12 particles with the Gaussian core exp(−4r²) in a periodic 2D cell

12 identical classical particles lie in a periodic cell of area 12, which is a 1 : 3 rectangle. They and their images interact by v(r) = exp(−4r²). Enclose e₀, the least value of the energy per particle e.

Bounds, including those on the frustration, are rounded outwards (lower ones down, upper ones up). Gaps come from the printed bounds.

The edges are 2, 6, and the wave exp(2πik·x) with indices (n₁ n₂) has k² = q/36, where q = 9n₁² + n₂². Take Ewald's split v = s + w with s = v and w = 0, as this Gaussian is narrow, and let a hat denote the Fourier transform. Then e = b + ½ Σ s(r) + ½ Σ m ŵ(k). The first sum is over a particle's partners and images, averaged over particles, and the second over k ≠ 0, with m = |Σ exp(2πik·x)|²/144. The constant is b = [ŵ(0) − w(0)]/2 = 0. Both sums are nonnegative, so e₀ ≥ 0.

A Bravais lattice fits if its reciprocal basis has integer indices with determinant ±12. The best found are:
basis | q | first three r (partners) | ½ Σ s | e, at most
(2 0) (1 6) | 36, 45 | 1 (2), 1.118 (4), 1.803 (4) | 0.03180 | 0.03180
(0 6) (2 2) | 36, 40 | 1 (2), 1.054 (2), 1.202 (2) | 0.0331703 | 0.03318
(0 6) (2 1) | 36, 37 | 1 (2), 1.014 (2), 1.302 (2) | 0.035923 | 0.03593
(1 5) (2 −2) | 34, 40 | 0.972 (2), 1.054 (2), 1.269 (2) | 0.036252 | 0.03626
None of 304 numerical descents beats the first.

Following Delsarte and Yudin, move a function g(x) = Σ g_k cos(2πk·x)/12 from the first sum to the second. Both stay nonnegative if g lies below s summed over images and g_k ≥ −ŵ(k), and the bound rises by [g₀ − g(0)]/2. Linear programs find g, and Taylor bounds on boxes prove the inequality. Gaps are relative to the 0.0318 between b and the upper bound. The relaxed (dual) optimum can give an unused wave an impossible m ≤ −0.002, and the first with k² < 5.5 is named.
q up to | waves | lower bound | gap | violated | seconds
10 | 12 | 0.0106 | 67% | m(1 2) = −0.31 | 0.2
18 | 22 | 0.02553 | 20% | m(0 5) = −0.024 | 0.1
40 | 44 | 0.02962 | 6.9% | m(1 7) = −0.092 | 0.3
73 | 76 | 0.03024 | 4.9% | m(0 9) = −0.43 | 0.3
117 | 126 | 0.03150 | 0.94% | m(0 11) = −0.052 | 0.5
181 | 198 | 0.03152 | 0.88% | – | 0.9
So 0.03152 ≤ e₀ ≤ 0.03180.

Some waves of the best certificate, with m averaged over those related by symmetry (uncertified; 0 means zero within the solvers' tolerance):
indices | number | q | k | g_k | m, relaxed | m, trial
(0 1) | 2 | 1 | 0.167 | 0.255 | 0 | 0
(0 2) | 2 | 4 | 0.333 | 0.189 | 0 | 0
(0 3) | 2 | 9 | 0.500 | 0.108 | 0 | 0
(1 1) | 4 | 10 | 0.527 | 0.0976 | 0 | 0
(1 2) | 4 | 13 | 0.601 | 0.0685 | 0 | 0
(0 4) | 2 | 16 | 0.667 | 0.0435 | 0 | 0
(1 3) | 4 | 18 | 0.707 | 0.0344 | 0 | 0
(0 5) | 2 | 25 | 0.833 | 0.00964 | 0 | 0
(1 4) | 4 | 25 | 0.833 | 0.00968 | 0 | 0
(1 5) | 4 | 34 | 0.972 | 0 | 0.060 | 0
(0 6) | 2 | 36 | 1.000 | 0 | 0.35 | 0
(2 0) | 2 | 36 | 1.000 | 0 | 0.43 | 1
(2 1) | 4 | 37 | 1.014 | 0 | 0.037 | 0
(2 2) | 4 | 40 | 1.054 | 0 | 0.061 | 0
(1 6) | 4 | 45 | 1.118 | 0 | 0.52 | 1
(2 3) | 4 | 45 | 1.118 | 0 | 0.30 | 0
(0 7) | 2 | 49 | 1.167 | 0 | 0.067 | 0
(2 4) | 4 | 52 | 1.202 | 0 | 0.13 | 0
(1 7) | 4 | 58 | 1.269 | 0.0013 | 0 | 0
(2 5) | 4 | 61 | 1.302 | 0.00062 | 0 | 0
Over all waves, and from unrounded values, the trial's ½ Σ (ŵ + g_k) m is under 1% of the gap, and its pairs' s − g is the rest.

The infinite triangular crystal has e = 0.029597. This cell provably frustrates it, by between 0.0019 and 0.0023 per particle.